Consistent marginals for the spin-½ Heisenberg J₁–J₂ chain with ring exchange

Each site n ∈ ℤ has a spin Sₙ of length ½ (ħ = 1), and

H = Σₙ [Sₙ·Sₙ₊₁ + Sₙ·Sₙ₊₂ + 0.1 R(Sₙ, Sₙ₊₁, Sₙ₊₃, Sₙ₊₂)],

where R is the cyclic permutation of four spins plus its inverse. Bound the ground-state energy per site, e, by requiring a cluster's density matrix to look translation invariant.

Gaps and percentages come from the printed, rounded numbers, unless stated otherwise.

On S₁…S₆, sharing each term equally among its copies gives

K = (1/5) (S₁·S₂ + S₂·S₃ + S₃·S₄ + S₄·S₅ + S₅·S₆) + (1/4) (S₁·S₃ + S₂·S₄ + S₃·S₅ + S₄·S₆) + (1/30) [R(S₁, S₂, S₄, S₃) + R(S₂, S₃, S₅, S₄) + R(S₃, S₄, S₆, S₅)],

whose translates add up to H. The sectors of K begin at −0.5686 for total spin 0 (5 multiplets), −0.477 for 1 (9), −0.182 for 2 (5) and 0.7 for 3 (1). So e ≥ −0.5686 (bounds are verified and rounded outwards). Averaged over translations, the true state has the same reduced density matrix (marginal) on S₁…S₅ and S₂…S₆, and minimizing ⟨K⟩ under that condition raises the bound to −0.4923. To see what matters, each row below requires one more operator to have the same mean on all its copies in the cluster. Each was picked for its gain and simplicity, from up to 13 tried at that step.

operator | copies' means in the previous optimal density matrix | e ≥ | part of the full gain so far | lost if only this row is dropped (from unrounded values)
Sₙ·Sₙ₊₁ | −0.34, 0.19, −0.14, 0.19, −0.34 | −0.5166 | 68% | 64%
Sₙ·Sₙ₊₃ | 0.06, −0.19, 0.06 | −0.5039 | 85% | 6%
Sₙ·Sₙ₊₂ | −0.53, −0.31, −0.31, −0.53 | −0.4943 | 97% | 11%
(Sₙ·Sₙ₊₂)(Sₙ₊₁·Sₙ₊₄) | −0.021, −0.005 | −0.4933 | 99% | 1%

The multipliers of these conditions add terms that cancel between translates. Rounded, they give the certificate

K′ = 0.105 S₁·S₂ + 0.185 S₂·S₃ + 0.46 S₃·S₄ + 0.155 S₄·S₅ + 0.095 S₅·S₆ + 0.225 S₁·S₃ + 0.285 S₂·S₄ + 0.29 S₃·S₅ + 0.2 S₄·S₆ + 0.035 R(S₁, S₂, S₄, S₃) + 0.03 R(S₂, S₃, S₅, S₄) + 0.035 R(S₃, S₄, S₆, S₅) + 0.09 S₁·S₄ − 0.235 S₂·S₅ + 0.145 S₃·S₆ − 0.11 (S₁·S₃)(S₂·S₅) + 0.11 (S₂·S₄)(S₃·S₆).

The sectors of K′ begin at −0.4972 for total spin 0, −0.493 for 1, −0.449 for 2 and 0.7 for 3. So e ≥ −0.4972. The last row's −0.4933 uses the multipliers before rounding, and the full −0.4923 uses all the conditions, in separate certificates.

Matrix-product states of bond dimension χ give e ≤ −0.389 (χ = 2), −0.430 (χ = 4), −0.443 (χ = 8), −0.447 (χ = 16) and −0.448 (χ = 32). The best product state found has −0.277, so the correlation energy is about 0.171. The table's three lower bounds impose no condition, equal means for the terms of H, and equal marginals. The gap from the third to −0.448 is given relative to the correlation energy.

cluster | states | no condition | terms of H | marginals | gap | time
S₁…S₄ | 16 | −0.653 | −0.65 | −0.65 | 118% | 0.03 s
S₁…S₅ | 32 | −0.591 | −0.526 | −0.526 | 46% | 0.05 s
S₁…S₆ | 64 | −0.5686 | −0.505 | −0.4923 | 26% | 0.07 s
S₁…S₇ | 128 | −0.526 | −0.489 | −0.485 | 22% | 0.09 s
S₁…S₈ | 256 | −0.528 | −0.481 | −0.478 | 18% | 0.1 s
S₁…S₉ | 512 | −0.505 | −0.470 | −0.464 | 9.4% | 0.4 s
S₁…S₁₀ | 1024 | −0.510 | −0.467 | −0.461 | 7.6% | 5 s

Hence −0.461 ≤ e ≤ −0.448. The lower bound comes from the marginals on S₁…S₁₀, by a separate certificate that is not printed. On S₁…S₁₀, operators outside H close 32% of the gap left at −0.467.

uncertified mean | optimum on 6 spins | on 10 | trial state
Sₙ·Sₙ₊₁ | −0.051 | −0.048 | −0.069
Sₙ·Sₙ₊₂ | −0.459 | −0.421 | −0.405
R(Sₙ, Sₙ₊₁, Sₙ₊₃, Sₙ₊₂) | 0.170 | 0.090 | 0.257
Sₙ·Sₙ₊₃ | 0.072 | 0.053 | 0.081
(Sₙ·Sₙ₊₂)(Sₙ₊₁·Sₙ₊₄) | −0.023 | −0.006 | −0.016

The optimum has entropy 2.12 bits on S₁…S₆ but 2.50 on S₁…S₅, a drop that no translation-invariant state can have. On S₁…S₁₀ the drop is 0.53 bits.

With coefficient g on O = R(Sₙ, Sₙ₊₁, Sₙ₊₃, Sₙ₊₂), equal marginals within S₁…S₈ and freshly optimized trial states with χ ≤ 16 give:

g | e ≥ | e ≤ | product state | gap | ⟨O⟩ at the optimum | in the trial state
0.05 | −0.496 | −0.463 | −0.279 | 18% | 0.383 | 0.397
0.1 | −0.478 | −0.447 | −0.277 | 18% | 0.333 | 0.269
0.15 | −0.491 | −0.460 | −0.275 | 17% | −0.801 | −0.818
0.2 | −0.543 | −0.505 | −0.274 | 16% | −1.137 | −0.931
0.3 | −0.665 | −0.602 | −0.271 | 19% | −1.287 | −0.997